From DQ towards DQG, one inequality at a time: decapentaene (C₁₀H₁₂), (4e, 4o)

The model geometry is planar C2h, with these bond lengths in Å: C1–C2, C9–C10 1.33; C2–C3, C8–C9 1.43; C3–C4, C7–C8 1.35; C4–C5, C6–C7 1.42; C5–C6 1.35; C1–H1, C10–H12 1.08; C1–H2, C10–H11 1.08; C2–H3, C9–H10 1.08; C3–H4, C8–H9 1.08; C4–H5, C7–H8 1.08; C5–H6, C6–H7 1.08. Angles: C6–C5–C4 124°, C3–C4–C5 124°, C2–C3–C4 124°, C1–C2–C3 124°, H6–C5–C4 117°, H5–C4–C5 117°, H4–C3–C4 120°, H3–C2–C3 116°, H1–C1–C2 121°, H2–C1–C2 122°. Dihedrals: C6–C5–C4–C3 180°, C7–C6–C5–C4 180°, C2–C3–C4–C5 180°, C1–C2–C3–C4 180°, H1–C1–C2–C3 0°. H is the Coulomb Hamiltonian of 4 electrons in the 4 natural orbitals of a ¹Ag CASSCF/6-31G solution, with 34 inner orbitals (15 ag, 2 bg, 2 au, 15 bu) kept full. This finite model is defined by its integrals in double precision, and its lower bounds say nothing about the continuum.

Orbitals (C2h labels; main atomic weights):
1 (ag): σ(C5–C6); C5/C6 2p 75%, C5/C6 2s 22%
2 (au): π(C5–C6); C5/C6 2p 93%
3 (bg): π*(C5–C6); C5/C6 2p 91%
4 (bu): σ*(C5–C6); C5/C6 2p 53%, C5/C6 2s 45%

The determinant Φ with occupations |2200⟩ lies at −385.4428 hartree. E is H's lowest singlet eigenvalue, in millihartree (mEh) from there, and −E will be called the correlation energy. Starting from the DQ lower bound, how much does each short violated inequality of type G buy?

Energy bounds are rounded outwards (lower ones down, upper ones up). The gaps and percentages that follow come from the printed numbers.

⟨H⟩ is linear in the one- and two-electron density matrices (the moments), so its minimum under conditions that every state obeys is a lower bound, here certified in interval arithmetic. The minimizing moments are called the optimum. With annihilators a, occupations n = a†a and their total N, ⟨B†B⟩ ≥ 0 for any linear combination B of monomials aa (D), a†a† (Q) or a†a (G). The moments are spin-invariant, and obey the sum rules ⟨X(N − 4)⟩ = ⟨XS_z⟩ = 0 for X = 1 or a†a.

Full CI (8 ¹Ag functions) gives a state Ψ with the leading weights |2200⟩ 0.957, |2020⟩ 0.029, |1111⟩ 0.0096, |0202⟩ 0.0035, |0022⟩ 0.00033 and occupations 1.983, 1.931, 0.068, 0.018. Ψ proves E ≤ −52.917 and is numerically exact, so a lower bound's gap to that is its own slack. DQ gives E ≥ −154.0, a gap of 191% of the correlation energy, and DQG gives E ≥ −54.110 (2.3%, in 0.04 s). Each step below finds a few monomials that expose a violation in the last optimum, imposes the condition on all their combinations (a small block of its matrix), and minimizes again. Progress is given as a share of the way from DQ to DQG. Moments are uncertified, and those of the DQ optimum include the occupations 1.904, 1.904, 0.096, 0.096.

Step 1. The optimum violates G on orbitals 1 [σ(C5–C6)], 2 [π(C5–C6)], 3 [π*(C5–C6)] and 4 [σ*(C5–C6)]. Take B₁ = a†₃↑a₂↑, B₂ = a†₁↑a₄↑ and B₃ = a†₁↓a₄↓.
rounded mean of | Ψ | DQ
B₁†B₁ = n₂↑(1−n₃↑) = n₂↑ − n₂↑n₃↑ | 0.965 | 0.952
B₂†B₂ = (1−n₁↑)n₄↑ = n₄↑ − n₁↑n₄↑ | 0.008 | 0.048
B₃†B₃ = (1−n₁↓)n₄↓ = n₄↓ − n₁↓n₄↓ | 0.008 | 0.048
B₁†B₂ = a†₂↑a₃↑a†₁↑a₄↑ = −a†₁↑a†₂↑a₄↑a₃↑ | −0.033 | −0.213
B₁†B₃ = a†₂↑a₃↑a†₁↓a₄↓ = −a†₁↓a†₂↑a₄↓a₃↑ | −0.056 | −0.215
B₂†B₃ = a†₄↑a₁↑a†₁↓a₄↓ = −a†₁↓a†₄↑a₄↓a₁↑ | 0.004 | 0.000
For B = B₁ + 2B₂ + 2B₃, the last column gives ⟨B†B⟩ = 0.952 + 4×0.048 + 4×0.048 − 4×0.213 − 4×0.215 + 8×0.000 = −0.376, against 0.705 in Ψ. Then E ≥ −127.4, up by 26.6, and 27% of the way.

Step 2. The optimum violates G on orbitals 1 [σ(C5–C6)], 2 [π(C5–C6)], 3 [π*(C5–C6)] and 4 [σ*(C5–C6)]. Take B₁ = a†₃↓a₂↓, B₂ = a†₂↑a₃↑ and B₃ = a†₁↑a₄↑.
rounded mean of | Ψ | after step 1
B₁†B₁ = n₂↓(1−n₃↓) = n₂↓ − n₂↓n₃↓ | 0.965 | 0.949
B₂†B₂ = (1−n₂↑)n₃↑ = n₃↑ − n₂↑n₃↑ | 0.034 | 0.051
B₃†B₃ = (1−n₁↑)n₄↑ = n₄↑ − n₁↑n₄↑ | 0.008 | 0.040
B₁†B₂ = a†₂↓a₃↓a†₂↑a₃↑ = a†₂↑a†₂↓a₃↓a₃↑ | −0.168 | −0.246
B₁†B₃ = a†₂↓a₃↓a†₁↑a₄↑ = −a†₁↑a†₂↓a₄↑a₃↓ | −0.056 | −0.130
B₂†B₃ = a†₃↑a₂↑a†₁↑a₄↑ = −a†₁↑a†₃↑a₄↑a₂↑ | 0.013 | −0.021
For B = B₁ + 3B₂ + 2B₃, the last column gives ⟨B†B⟩ = 0.949 + 9×0.051 + 4×0.040 − 6×0.246 − 4×0.130 − 12×0.021 = −0.680, against 0.227 in Ψ. Then E ≥ −105.4, up by 22.0, and 49% of the way.

Step 3. The optimum violates G on orbitals 1 [σ(C5–C6)], 2 [π(C5–C6)], 3 [π*(C5–C6)] and 4 [σ*(C5–C6)]. Take B₁ = a†₄↓a₁↓, B₂ = a†₃↑a₂↑ and B₃ = a†₁↑a₄↑.
rounded mean of | Ψ | after step 2
B₁†B₁ = n₁↓(1−n₄↓) = n₁↓ − n₁↓n₄↓ | 0.991 | 0.968
B₂†B₂ = n₂↑(1−n₃↑) = n₂↑ − n₂↑n₃↑ | 0.965 | 0.964
B₃†B₃ = (1−n₁↑)n₄↑ = n₄↑ − n₁↑n₄↑ | 0.008 | 0.032
B₁†B₂ = a†₁↓a₄↓a†₃↑a₂↑ = −a†₁↓a†₃↑a₄↓a₂↑ | 0.008 | −0.001
B₁†B₃ = a†₁↓a₄↓a†₁↑a₄↑ = a†₁↑a†₁↓a₄↓a₄↑ | −0.061 | −0.178
B₂†B₃ = a†₂↑a₃↑a†₁↑a₄↑ = −a†₁↑a†₂↑a₄↑a₃↑ | −0.033 | −0.142
For B = B₁ + B₂ + 5B₃, the last column gives ⟨B†B⟩ = 0.968 + 0.964 + 25×0.032 − 2×0.001 − 10×0.178 − 10×0.142 = −0.470, against 1.232 in Ψ. Then E ≥ −98.6, up by 6.8, and 55% of the way.

Step 4. The optimum violates G on orbitals 1 [σ(C5–C6)], 2 [π(C5–C6)], 3 [π*(C5–C6)] and 4 [σ*(C5–C6)]. Take B₁ = a†₄↓a₃↓ and B₂ = a†₁↑a₂↑.
rounded mean of | Ψ | after step 3
B₁†B₁ = n₃↓(1−n₄↓) = n₃↓ − n₃↓n₄↓ | 0.033 | 0.013
B₂†B₂ = (1−n₁↑)n₂↑ = n₂↑ − n₁↑n₂↑ | 0.007 | 0.002
B₁†B₂ = a†₃↓a₄↓a†₁↑a₂↑ = a†₁↑a†₃↓a₄↓a₂↑ | −0.005 | −0.028
In the last column the cross term's size exceeds the Cauchy–Schwarz limit √(0.013×0.002) = 0.005. For B = B₁ + B₂, ⟨B†B⟩ = 0.013 + 0.002 − 2×0.028 = −0.041, against 0.030 in Ψ. Then E ≥ −97.6, up by 1.0, and 56% of the way.

Step 5. The optimum violates G on orbitals 1 [σ(C5–C6)], 2 [π(C5–C6)], 3 [π*(C5–C6)] and 4 [σ*(C5–C6)]. Take B₁ = a†₄↑a₂↓ and B₂ = a†₁↑a₃↓.
rounded mean of | Ψ | after step 4
B₁†B₁ = n₂↓(1−n₄↑) = n₂↓ − n₂↓n₄↑ | 0.961 | 0.950
B₂†B₂ = (1−n₁↑)n₃↓ = n₃↓ − n₁↑n₃↓ | 0.004 | 0.013
B₁†B₂ = a†₂↓a₄↑a†₁↑a₃↓ = a†₁↑a†₂↓a₄↑a₃↓ | 0.056 | 0.140
In the last column the cross term's size exceeds the Cauchy–Schwarz limit √(0.950×0.013) = 0.111. For B = B₁ − 5B₂, ⟨B†B⟩ = 0.950 + 25×0.013 − 10×0.140 = −0.125, against 0.501 in Ψ. Then E ≥ −95.6, up by 2.0, and 58% of the way.

Step 6. The optimum violates G on orbitals 1 [σ(C5–C6)] and 2 [π(C5–C6)]. Take B₁ = a†₂↑a₁↓ and B₂ = a†₁↑a₂↓.
rounded mean of | Ψ | after step 5
B₁†B₁ = n₁↓(1−n₂↑) = n₁↓ − n₁↓n₂↑ | 0.030 | 0.011
B₂†B₂ = (1−n₁↑)n₂↓ = n₂↓ − n₁↑n₂↓ | 0.005 | 0.005
B₁†B₂ = a†₁↓a₂↑a†₁↑a₂↓ = −a†₁↑a†₁↓a₂↓a₂↑ | −0.003 | −0.019
In the last column the cross term's size exceeds the Cauchy–Schwarz limit √(0.011×0.005) = 0.007. For B = B₁ + B₂, ⟨B†B⟩ = 0.011 + 0.005 − 2×0.019 = −0.022, against 0.029 in Ψ. Then E ≥ −95.2, up by 0.4, and 59% of the way.

Step 7. The optimum violates G on orbitals 1 [σ(C5–C6)], 2 [π(C5–C6)], 3 [π*(C5–C6)] and 4 [σ*(C5–C6)]. Take B₁ = a†₄↓a₁↓, B₂ = a†₃↓a₂↓ and B₃ = a†₂↑a₃↑.
rounded mean of | Ψ | after step 6
B₁†B₁ = n₁↓(1−n₄↓) = n₁↓ − n₁↓n₄↓ | 0.991 | 0.972
B₂†B₂ = n₂↓(1−n₃↓) = n₂↓ − n₂↓n₃↓ | 0.965 | 0.965
B₃†B₃ = (1−n₂↑)n₃↑ = n₃↑ − n₂↑n₃↑ | 0.034 | 0.035
B₁†B₂ = a†₁↓a₄↓a†₃↓a₂↓ = −a†₁↓a†₃↓a₄↓a₂↓ | 0.013 | 0.013
B₁†B₃ = a†₁↓a₄↓a†₂↑a₃↑ = −a†₁↓a†₂↑a₄↓a₃↑ | −0.056 | −0.134
B₂†B₃ = a†₂↓a₃↓a†₂↑a₃↑ = a†₂↑a†₂↓a₃↓a₃↑ | −0.168 | −0.158
For B = B₁ + B₂ + 6B₃, the last column gives ⟨B†B⟩ = 0.972 + 0.965 + 36×0.035 + 2×0.013 − 12×0.134 − 12×0.158 = −0.281, against 0.518 in Ψ. Then E ≥ −92.9, up by 2.3, and 61% of the way.

Step 8. The optimum violates G on orbitals 1 [σ(C5–C6)], 2 [π(C5–C6)], 3 [π*(C5–C6)] and 4 [σ*(C5–C6)]. Take B₁ = a†₃↑a₂↑, B₂ = a†₂↓a₃↓ and B₃ = a†₁↑a₄↑.
rounded mean of | Ψ | after step 7
B₁†B₁ = n₂↑(1−n₃↑) = n₂↑ − n₂↑n₃↑ | 0.9651 | 0.9584
B₂†B₂ = (1−n₂↓)n₃↓ = n₃↓ − n₂↓n₃↓ | 0.0336 | 0.0416
B₃†B₃ = (1−n₁↑)n₄↑ = n₄↑ − n₁↑n₄↑ | 0.0081 | 0.0261
B₁†B₂ = a†₂↑a₃↑a†₂↓a₃↓ = a†₂↑a†₂↓a₃↓a₃↑ | −0.1676 | −0.1569
B₁†B₃ = a†₂↑a₃↑a†₁↑a₄↑ = −a†₁↑a†₂↑a₄↑a₃↑ | −0.0334 | −0.1025
B₂†B₃ = a†₃↓a₂↓a†₁↑a₄↑ = −a†₁↑a†₃↓a₄↑a₂↓ | 0.0077 | −0.0047
For B = B₁ + 3B₂ + 3B₃, the last column gives ⟨B†B⟩ = 0.9584 + 9×0.0416 + 9×0.0261 − 6×0.1569 − 6×0.1025 − 18×0.0047 = −0.0733, against 0.2730 in Ψ. Then E ≥ −92.1, up by 0.8, and 62% of the way.

Step 9. The optimum violates G on orbitals 1 [σ(C5–C6)], 2 [π(C5–C6)], 3 [π*(C5–C6)] and 4 [σ*(C5–C6)]. Take B₁ = a†₄↓a₁↓, B₂ = a†₃↓a₂↓ and B₃ = a†₁↑a₄↑.
rounded mean of | Ψ | after step 8
B₁†B₁ = n₁↓(1−n₄↓) = n₁↓ − n₁↓n₄↓ | 0.991 | 0.973
B₂†B₂ = n₂↓(1−n₃↓) = n₂↓ − n₂↓n₃↓ | 0.965 | 0.961
B₃†B₃ = (1−n₁↑)n₄↑ = n₄↑ − n₁↑n₄↑ | 0.008 | 0.027
B₁†B₂ = a†₁↓a₄↓a†₃↓a₂↓ = −a†₁↓a†₃↓a₄↓a₂↓ | 0.013 | 0.007
B₁†B₃ = a†₁↓a₄↓a†₁↑a₄↑ = a†₁↑a†₁↓a₄↓a₄↑ | −0.061 | −0.131
B₂†B₃ = a†₂↓a₃↓a†₁↑a₄↑ = −a†₁↑a†₂↓a₄↑a₃↓ | −0.056 | −0.132
For B = B₁ + B₂ + 6B₃, the last column gives ⟨B†B⟩ = 0.973 + 0.961 + 36×0.027 + 2×0.007 − 12×0.131 − 12×0.132 = −0.236, against 0.866 in Ψ. Then E ≥ −86.4, up by 5.7, and 68% of the way.

Step 10. The optimum violates G on orbitals 3 [π*(C5–C6)] and 4 [σ*(C5–C6)]. Take B₁ = a†₄↓a₃↓ and B₂ = a†₃↑a₄↑.
rounded mean of | Ψ | after step 9
B₁†B₁ = n₃↓(1−n₄↓) = n₃↓ − n₃↓n₄↓ | 0.033 | 0.004
B₂†B₂ = (1−n₃↑)n₄↑ = n₄↑ − n₃↑n₄↑ | 0.007 | 0.001
B₁†B₂ = a†₃↓a₄↓a†₃↑a₄↑ = a†₃↑a†₃↓a₄↓a₄↑ | 0.003 | 0.009
In the last column the cross term's size exceeds the Cauchy–Schwarz limit √(0.004×0.001) = 0.002. For B = B₁ − B₂, ⟨B†B⟩ = 0.004 + 0.001 − 2×0.009 = −0.013, against 0.034 in Ψ. Then E ≥ −85.9, up by 0.5, and 68% of the way.

Some later steps, taken in the same way:
step | type | the block's lowest eigenvalue | E ≥ | of the way | gap over −E
15 | G | −0.0023 | −84.4 | 70% | 59%
18 | G | −0.00032 | −84.3 | 70% | 59%

At step 10, withdrawing the block of step 1, 2, 3, 4, 5, 6, 7, 8, 9 or 10 would cost 3.3, 0.3, 0.1, under 0.1, 0.1, under 0.1, 1.6, 6.0, 6.2 or 0.5 mEh. After step 18 the search finds nothing more to add. After step 18, the whole matrix still has an eigenvalue of −0.081 in G.